A particle in a floor plan of eight rectangles

A · · ·
B C · D
E F G H

The columns are 4, 2, 3 and 1 wide, and the rows, from the top, 1, 1 and 2 high. Bound the lowest eigenvalue λ of the continuum −∇² in the lettered region, with ψ = 0 on its walls. Then bound the probabilities of some well-occupied rectangles.

Bounds, including those on probabilities, are rounded outwards (lower ones down, upper ones up). Gaps and the probabilities' ranges come from the printed bounds.

Enlarging the region lowers λ, so the enclosing 10×4 box gives λ ≥ π²(1/100 + 1/16) ≥ 0.7155. Rounding it into a disc of the same area 31 also lowers it (Faber–Krahn), so λ ≥ 2.4048²π/31 ≥ 0.5860. Along a wall-to-wall chord of length ℓ, the kinetic energy is at least π²/ℓ² per unit probability. Summed over the axis-parallel chords through a point, 1/ℓ² is 1/100 + 1/16 = 29/400 in E; 1/36 + 1/16 = 13/144 in B; 1/100 + 1/9 = 109/900 in F and H; 1/16 + 1/16 = 1/8 in A; 1/36 + 1/9 = 5/36 in C; 1/100 + 1/4 = 13/50 in G; and no less in D. So λ ≥ 29π²/400 ≥ 0.7155.

The inscribed 4×4 rectangle ABE gives λ ≤ π²/8 ≤ 1.234. A better trial state mixes the normalized ground states of three rectangles, each extended by zero: u₁ on ABE (4×4, level 1.234), u₂ on BCEF (6×3, level 1.371) and u₃ on EFGH (10×2, level 2.567). Where they overlap, (∫uᵢuⱼ, ∫∇uᵢ·∇uⱼ) is (0.722, 0.644) for u₁u₂; (0.273, 0.196) for u₁u₃; (0.593, 0.710) for u₂u₃. These are rounded to the safe side, and ψ = 10u₁ + 6u₂ + u₃ has ∫ψ² ≥ 236.216 and ∫|∇ψ|² ≤ 265.043, so λ ≤ 1.123.

Hersch's method gives each shared edge its own number p, and adds p∫ψ² over that edge to the energy on one side and −p∫ψ² on the other, which changes nothing in total. Each rectangle then separates into intervals with these Robin coefficients at their ends (∞ at walls), and λ is at least the lowest rectangle's level. The table gives each interval's two coefficients and its ground state, with rounded constants and coordinates measured within the rectangle, and adds up the exact levels, each rounded down.

rectangle | x ends: ground state | y ends: ground state | level ≥
A | (∞, ∞): sin(πx/4) | (−0.87, ∞): sin(0.616(1−y)) | 0.616 + 0.380 = 0.996
B | (∞, 0.76): sin(0.615x) | (−0.06, 0.87): cos(0.769y + 0.078) | 0.378 + 0.591 = 0.969
C | (−0.76, ∞): sinh(0.658(2−x)) | (−0.48, ∞): sin(1.19(1−y)) | −0.433 + 1.407 = 0.974
D | (∞, ∞): sin(πx) | (−2.99, ∞): sinh(2.97(1−y)) | 9.869 − 8.848 = 1.021
E | (∞, 0.39): sin(0.547x) | (∞, 0.06): sin(0.822y) | 0.299 + 0.675 = 0.974
F | (−0.39, 1.22): sinh(0.198(2−x) + 0.16) | (∞, 0.48): sin(1.01y) | −0.040 + 1.015 = 0.975
G | (−1.22, 1.27): sinh(1.22(3−x) + 2.0) | (∞, ∞): sin(πy/2) | −1.489 + 2.467 = 0.978
H | (−1.27, ∞): sinh(0.925(1−x)) | (∞, 2.99): sin(1.36y) | −0.856 + 1.843 = 0.987

Hence λ ≥ 0.969, set by B. Subdividing tightens this. Each row below uses the optimal p on its grid for the lower bound, and Rayleigh–Ritz with piecewise biquadratic functions for the upper one. Graded parts grow as 1:3:5:… from both ends.

parts per side | numbers p | functions | lower | upper | gap/upper | time
1 | 8 | 17 | 0.974 | 1.036 | 6.0% | 6 ms
2 equal | 48 | 97 | 0.987 | 1.019 | 3.1% | 10 ms
4 equal | 224 | 449 | 0.998 | 1.015 | 1.7% | 20 ms
8 equal | 960 | 1921 | 1.0056 | 1.0127 | 0.70% | 80 ms
8 graded | 960 | 1921 | 1.0087 | 1.0120 | 0.33% | 80 ms
16 graded | 3968 | 7937 | 1.01084 | 1.01176 | 0.091% | 0.4 s

The certificate's 0.969 closes 86% of the gap between the chords' 0.7155 and the upper bound 1.01176.

Add a potential ±v where the ground state has probability P. As a trial state it gives λ(±v) ≤ λ ± vP, so with λ ≤ 1.01176, Hersch's lower bounds on λ(+v) and λ(−v) confine P.

place | v | λ(+v) ≥ | λ(−v) ≥ | proved range of P | best trial state
E | 0.1 | 1.05798 | 0.96070 | 46.2% to 51.1% | 48.7%
B | 0.2 | 1.07492 | 0.94015 | 31.5% to 35.9% | 33.7%
F | 0.2 | 1.02577 | 0.99048 | 7.0% to 10.7% | 8.6%
A | 0.2 | 1.02225 | 0.99711 | 5.2% to 7.4% | 6.3%